Landau levels with both Rashba and Dresselhaus coupling

An electron in the continuum plane has H = ½π² + (σ_xπ_y − σ_yπ_x) + ½(σ_xπ_x − σ_yπ_y) − 0.2σ_z, with π = p + (−y, x) for a field B = 2, Pauli matrices σ and ħ = m = e = 1. With n the Landau index, the parity (−1)ⁿσ_z is conserved. Enclose E, the lowest Landau level of parity −1.

Bounds, including intermediate ones, are rounded outwards (lower ones down, upper ones up). Relative gaps and percentages come from the printed numbers.

The state (n, σ_z) has energy 2(n + ½) − 0.2σ_z. The Rashba term joins (n, ↑) to (n + 1, ↓), with the squared element 2·2·1²(n + 1) = 4(n + 1). The Dresselhaus term joins (n, ↓) to (n + 1, ↑), with (n + 1). The sector is a chain with energies aᵢ and bonds bᵢ from i to i + 1:
i | n, spin | aᵢ | bᵢ²
0 | 0, ↓ | 1.2 | 1
1 | 1, ↑ | 2.8 | 8
2 | 2, ↓ | 5.2 | 3
3 | 3, ↑ | 6.8 | 16
4 | 4, ↓ | 9.2 | 5
5 | 5, ↑ | 10.8 | 24
6 | 6, ↓ | 13.2 | 7
7 | 7, ↑ | 14.8 | 32
8 | 8, ↓ | 17.2 | 9
9 | 9, ↑ | 18.8 | 40

Completing the square on the lowering operator leaves 1 − 0.2 − 2 = −1.2 for ↑ and 1 + 0.2 − 0.5 = 0.7 for ↓, so H ≥ −1.2.

Cutting the chain gives upper bounds. For lower bounds, Cauchy–Schwarz trades each bond b of the tail for shifts −w and −b²/w of its two sites. If the tail then stays above ε, there are at most as many levels below ε as negative pivots dᵢ = aᵢ − ε − bᵢ²/dᵢ₊₁.

Keep 4 sites, with w alternating between 2 and 0.58 from b₃ on. Site 4 becomes 9.2 − 0.58 − 16/2 ≥ 0.620, and site 5 becomes 10.8 − 2 − 5/0.58 ≥ 0.179. Every two sites these rise by 0 and 0.55. At ε = 0.099:
  d₃ = 6.701 − 2 ≈ 4.701
  d₂ = 5.101 − 3/4.701 ≈ 4.46284
  d₁ = 2.701 − 8/4.46284 ≈ 0.90842
  d₀ = 1.101 − 1/0.90842 ≈ 0.00019
With no negative pivots, E ≥ 0.099. The plain cut at ε = 0.132 has
  d₃ = 6.668
  d₂ = 5.068 − 3/6.668 ≈ 4.61809
  d₁ = 2.668 − 8/4.61809 ≈ 0.93568
  d₀ = 1.068 − 1/0.93568 ≈ −0.00074
With one negative pivot, E ≤ 0.132.

Keep 8 sites, with w alternating between 2 and 0.54 from b₇ on. Site 8 becomes 17.2 − 0.54 − 32/2 ≥ 0.6600000, and site 9 becomes 18.8 − 2 − 9/0.54 ≥ 0.1333333. Every two sites these rise by 0 and 0.30. At ε = 0.1019496:
  d₇ = 14.6980504 − 2 ≈ 12.6980504
  d₆ = 13.0980504 − 7/12.6980504 ≈ 12.54678467
  d₅ = 10.6980504 − 24/12.54678467 ≈ 8.78520973
  d₄ = 9.0980504 − 5/8.78520973 ≈ 8.528912024
  d₃ = 6.6980504 − 16/8.528912024 ≈ 4.822078417
  d₂ = 5.0980504 − 3/4.822078417 ≈ 4.475912031
  d₁ = 2.6980504 − 8/4.475912031 ≈ 0.910705174
  d₀ = 1.0980504 − 1/0.910705174 ≈ 0.00000020
With no negative pivots, E ≥ 0.1019496. The plain cut at ε = 0.1019534 has
  d₇ = 14.6980466
  d₆ = 13.0980466 − 7/14.6980466 ≈ 12.621792837
  d₅ = 10.6980466 − 24/12.621792837 ≈ 8.7965734646
  d₄ = 9.0980466 − 5/8.7965734646 ≈ 8.52964345756
  d₃ = 6.6980466 − 16/8.52964345756 ≈ 4.8222354855
  d₂ = 5.0980466 − 3/4.8222354855 ≈ 4.475928495
  d₁ = 2.6980466 − 8/4.475928495 ≈ 0.910707949
  d₀ = 1.0980466 − 1/0.910707949 ≈ −0.00000026
With one negative pivot, E ≤ 0.1019534.

In exact arithmetic, with gaps relative to the cyclotron energy 2:
sites | first w | lower | upper | relative gap | seconds
1 | 1.3 | −0.2 | 1.3 | 0.75 | 0.03
2 | 2 | −0.02 | 0.72 | 0.37 | 0.03
3 | 0.64 | 0.09 | 0.21 | 0.060 | 0.04
4 | 2 | 0.099 | 0.132 | 0.017 | 0.04
5 | 0.58 | 0.1018 | 0.1046 | 0.0014 | 0.04
6 | 2 | 0.10192 | 0.10245 | 2.7e-4 | 0.03
8 | 2 | 0.1019496 | 0.1019534 | 1.9e-6 | 0.04
10 | 2 | 0.101949814 | 0.101949829 | 7.5e-9 | 0.04

The eigenstate's weights on sites 0 to 7 are about 0.3618, 0.4362, 0.1742, 0.0225, 0.0049, 3.2e-4, 4.9e-5 and 2.1e-6 (uncertified). They give ⟨σ_z⟩ ≈ −0.082. Second-order perturbation theory from site 0 gives 1.2 − 1/1.6 ≈ 0.575, which is above the best upper bound by 24% of 2.

The first three levels of each parity:
parity | level | lower | upper
+1 | 1 | −0.48013 | −0.48012
+1 | 2 | 1.79625 | 1.79626
+1 | 3 | 4.26389 | 4.26390
−1 | 1 | 0.10194 | 0.10195
−1 | 2 | 1.66913 | 1.66914
−1 | 3 | 3.38939 | 3.38940
The ground level has parity +1, and the first gap lies between 0.58206 and 0.58208, against 0.4 without spin–orbit coupling.